Certified bond orders and spin densities of a nine-site piece of the triangular lattice in the attractive Hubbard model

The sites, with one orbital each, lie on a triangular grid:

 1   2   3   4
   5       6
     7   8
       9

The 12 nearest-neighbour bonds are 1–2–3–4, 7–8–9, 1–5, 2–5, 3–6, 4–6, 5–7, 6–8 and 7–9. The Hamiltonian is H = −t Σ hᵢⱼ + U Σ nᵢ↑nᵢ↓, where hᵢⱼ = Σσ (c†ᵢσ cⱼσ + h.c.) hops along a bond. Here t = 1 and U = −4, so energies are in units of t.

Consider the lowest state of this finite lattice model with nine electrons and total spin S = Sᶻ = 1/2, or the equal mixture if there are several. We bound its expectation values of 10 local operators X, such as h₂₃, Sᶻ₂, n₁↑n₁↓ and S₂·S₃. A bond's order is ⟨hᵢⱼ⟩/2.

Bounds are rounded outwards (lower ones down, upper ones up). Ratios and percentages come from the printed numbers.

The one-electron levels are −2.732, −1.879 (twice), 0.347 (twice), 0.732, 1.532 (twice) and 2, so nine free electrons leave an open shell, with three in the two orbitals at 0.347. A Lanczos vector of spin 1/2 over 15,876 determinants shows that the lowest doublet has ⟨H⟩ ≤ −23.1133, against −21.7696 for the best determinant found, a correlation energy of 1.3437. So that doublet's ⟨X⟩ lies between the least and greatest values over all moments that obey its ceiling on ⟨H⟩, make ⟨A†B⟩ a positive semidefinite matrix, and have ⟨A†Z⟩ = 0 for Z = Σnᵢ − 9 and the total Sᶻ − 1/2 and S⁺. They are also invariant under the six permutations of the sites that preserve H. A and B run over 1, cᵢσ, nᵢ, nᵢ↑nᵢ↓, cᵢ↑cᵢ↓ and the spins Sᵢ and the families below, together with adjoints, spin-rotated images and i ↔ j.

level | added | moments | ⟨H⟩ ≥ | room under the ceiling | room/correlation energy | seconds for all X
1 | nᵢ↓cᵢ↑ on the 9 sites | 138 | −24.5466 | 1.4333 | 107% | 1.2
2 | c†ⱼ↓cᵢ↑cᵢ↓ on the 12 bonds; nᵢcⱼ↑ on the 12 bonds | 648 | −23.7254 | 0.6121 | 46% | 11
3 | c†ᵢσ cⱼσ′ and cᵢσ cⱼσ′ on the 12 bonds; c†ₖ↓cᵢ↑cᵢ↓ on the 12 pairs i, k two bonds apart; nᵢcₖ↑ on the 12 pairs i, k two bonds apart | 1747 | −23.5981 | 0.4848 | 36% | 110
4 | stationarity conditions, ⟨[H, A†B]⟩ = 0, true of any eigenstate, for A and B of the form cᵢ↑ or nᵢ↓cᵢ↑ | 1771 | −23.5956 | 0.4823 | 36% | 110

Each end of each interval on ⟨X⟩ has its own verified certificate.

X | level 1 | level 2 | level 3 | level 4 | symmetry-averaged trial state
h₁₂ | [0.35, 1.32] | [0.49, 1.20] | [0.530, 1.163] | [0.583, 1.071] | 0.889
h₂₃ | [0.12, 1.59] | [0.50, 1.44] | [0.539, 1.378] | [0.609, 1.251] | 0.969
h₂₅ | [−0.11, 1.52] | [0.09, 1.25] | [0.145, 1.191] | [0.285, 1.088] | 0.613
h₂₃ − h₂₅ | [−1.18, 1.41] | [−0.56, 1.14] | [−0.488, 1.043] | [−0.336, 0.831] | 0.356
Sᶻ₁ | [−0.10, 0.22] | [−0.06, 0.16] | [−0.036, 0.146] | [0.001, 0.110] | 0.046
Sᶻ₂ | [−0.023, 0.132] | [0.003, 0.110] | [0.010, 0.102] | [0.028, 0.083] | 0.060
n₁↑n₁↓ | [0.00, 0.85] | [0.07, 0.69] | [0.102, 0.646] | [0.130, 0.618] | 0.338
n₂↑n₂↓ | [0.17, 0.62] | [0.22, 0.55] | [0.242, 0.525] | [0.252, 0.501] | 0.374
S₂·S₃ | [−0.28, 0.28] | [−0.25, 0.25] | [−0.158, 0.041] | [−0.131, 0.022] | −0.054
S₂·S₅ | [−0.28, 0.28] | [−0.25, 0.25] | [−0.126, 0.065] | [−0.110, 0.054] | −0.027

No level proves that ⟨h₂₃⟩ > ⟨h₂₅⟩, as in the trial state. Subtracting level 4's intervals of h₂₃ and h₂₅ would give [−0.479, 0.966], 1.24 times as wide as bounding the difference itself. Stationarity narrows the intervals by 10% for n₁↑n₁↓ up to 40% for Sᶻ₂.

A worse trial state raises the ceiling. At level 3 the interval for h₂₅ then grows like this:

ceiling raised by | room | interval | width/√room
0 | 0.4848 | [0.145, 1.191] | 1.5
0.5 | 0.9848 | [−0.043, 1.394] | 1.4
1 | 1.4848 | [−0.183, 1.529] | 1.4
7 | 7.4848 | [−1.164, 2.000] | 1.2

From the first row to the third, the width goes as the room to the power 0.44, near the ½ expected if the least energy at fixed ⟨X⟩ is quadratic in ⟨X⟩.